Bounds on the spread of a π₆ hole in tetracyanoquinodimethane

Tetracyanoquinodimethane, C₁₂H₄N₄, has the SMILES N#CC(C#N)=C1C=CC(=C(C#N)C#N)C=C1, whose order numbers its heavy atoms. It is held planar, with these (y, z) in Å and their images under y → −y and z → −z: N1 (−2.21, 4.17), C2 (−1.21, 3.57), C3 (0, 2.82), C6 (0, 1.43), C7 (1.24, 0.68). Hydrogens lie on the outer bisectors, with C–H = 1.09 Å. Ĥ is the Coulomb Hamiltonian of 6 of its 16 valence π electrons (98 electrons in all are frozen) in 10 orbitals: π₆² π₇² π₈² of Hartree–Fock (RHF) in 6-31G, and the lowest 7 of the 8 virtual π combinations closest to the STO-3G space. Its rounded integrals define a finite-basis problem, not the continuum one. Energies are in eV, with totals counted from E(RHF) = −674.164 Eh. The Fock levels are π₆ −12.19 (18% each on C6 and C9), π₇ −11.85, π₈ −9.26 (21% each on C10 and C3), π₉ −0.76 (16% each on C10 and C3), π₁₀ 3.98 (25% each on C6 and C9), π₁₁ 4.85, π₁₂ 6.89, π₁₃ 6.91, π₁₄ 8.39 and π₁₅ 10.71 (13% each on C10 and C3). Percentages are uncertified weights of orbitals on atoms and, below, of vectors in excitations i → a of the RHF determinant (only the largest are listed).

ψ is the lowest of 1280 ¹Ag states (in D₂h). An electron is suddenly removed from π₆. Bound the probability F(t) that the ion is left less than t above ψ, from k Lanczos steps on the normalized hole state. Their diagonal and off-diagonal elements a_k and b_k are fixed by its first 2k energy moments (ψ comes from an untimed, verified diagonalization). Bounds are rounded outwards. Widths are taken from the printed bounds; other table entries, intermediate steps and diagnostics use unrounded values.

The π₆ spin orbital has occupation 0.9829, and its hole spreads over 830 ²B₂g states with mean a₁ = 12.437, against Koopmans' 12.19. The variance, b₁² = 1.495², is 46% π₈² → π₉, 10% π₇ π₈ → π₁₁ and 9.1% π₆² → π₉. By Cantelli, F(8) ≤ 1.495²/(1.495² + 4.437²) < 0.103 and F(20) ≥ 7.563²/(1.495² + 7.563²) ≈ 0.962.

With a₂ = 19.358 and b₂ = 6.639, the orthonormal polynomials at t = 14 are p₁ = 1.563/1.495 = 1.0455 and p₂ = (−5.358×1.0455 − 1.495)/6.639 = −1.0690. So a line at 14 can hold at most 1/(1 + 1.0455² + 1.0690²) ≈ 0.310. It does so when the Lanczos matrix is extended to 3×3 with the diagonal element 14 − 6.639×1.0455/(−1.0690) ≈ 20.5, which gives the rounded weights 0.6857 at 11.6, 0.3092 at 14 and 0.0051 at 26.7. By the Chebyshev–Markov–Stieltjes inequalities, its weight below t, without and with that line, encloses the true one: F(14) is in [0.685, 0.995]. No gap is needed.

The chain goes on with (a, b) = (24.6, 8.4), (35.1, 13.1), …, and 32 steps take 11 ms. The table bounds F(t), and its last row the most that any cell of a fine partition of the energy axis can hold:
t | k = 1 | k = 2 | k = 4 | k = 8 | k = 16 | k = 32
8 | [0, 0.103] | [0, 0.031] | [0, 0.005] | [0, 0.001] | [0, 0.001] | [0, 0.001]
10 | [0, 0.274] | [0, 0.126] | [0, 0.044] | [0, 0.002] | [0, 0.001] | [0, 0.001]
11 | [0, 0.520] | [0, 0.346] | [0, 0.227] | [0, 0.025] | [0, 0.001] | [0, 0.001]
12 | [0, 0.922] | [0, 0.914] | [0.008, 0.882] | [0.464, 0.685] | [0.639, 0.640] | [0.639, 0.640]
13 | [0.123, 1] | [0.318, 0.992] | [0.465, 0.970] | [0.614, 0.790] | [0.639, 0.641] | [0.639, 0.640]
14 | [0.521, 1] | [0.685, 0.995] | [0.708, 0.993] | [0.800, 0.988] | [0.980, 0.983] | [0.982, 0.983]
16 | [0.850, 1] | [0.883, 0.999] | [0.907, 0.997] | [0.975, 0.989] | [0.982, 0.983] | [0.982, 0.983]
20 | [0.962, 1] | [0.962, 1] | [0.982, 0.999] | [0.985, 0.998] | [0.989, 0.994] | [0.990, 0.992]
any one line | ≤ 1 | ≤ 0.98 | ≤ 0.88 | ≤ 0.67 | ≤ 0.64 | ≤ 0.64

Diagonalization (uncertified) finds the main lines 0.64 at 11.60 (60% π₆ hole), 0.34 at 13.58 (54% π₈² → π₉), 0.0042 at 17.17 (68% π₇ π₈ → π₁₁) and 0.0057 at 20.92 (42% π₆ π₈ → π₁₀). By k = 32, at least 36% of the π₆ hole is provably outside its strongest line.

For each hole, the same bounds on F at a window's two ends bound the weight in it:
hole | occupation | a₁ | b₁ | k | heaviest Ritz line | window | weight in it
π₆ | 0.983 | 12.44 | 1.50 | 32 | 0.640 at 11.60 | 10 to 14 | [0.982, 0.983]
π₇ | 0.977 | 12.09 | 2.48 | 32 | 0.915 at 11.37 | 9 to 13 | [0.914, 0.915]
π₈ | 0.950 | 9.79 | 2.11 | 32 | 0.955 at 9.36 | 7 to 11 | [0.955, 0.956]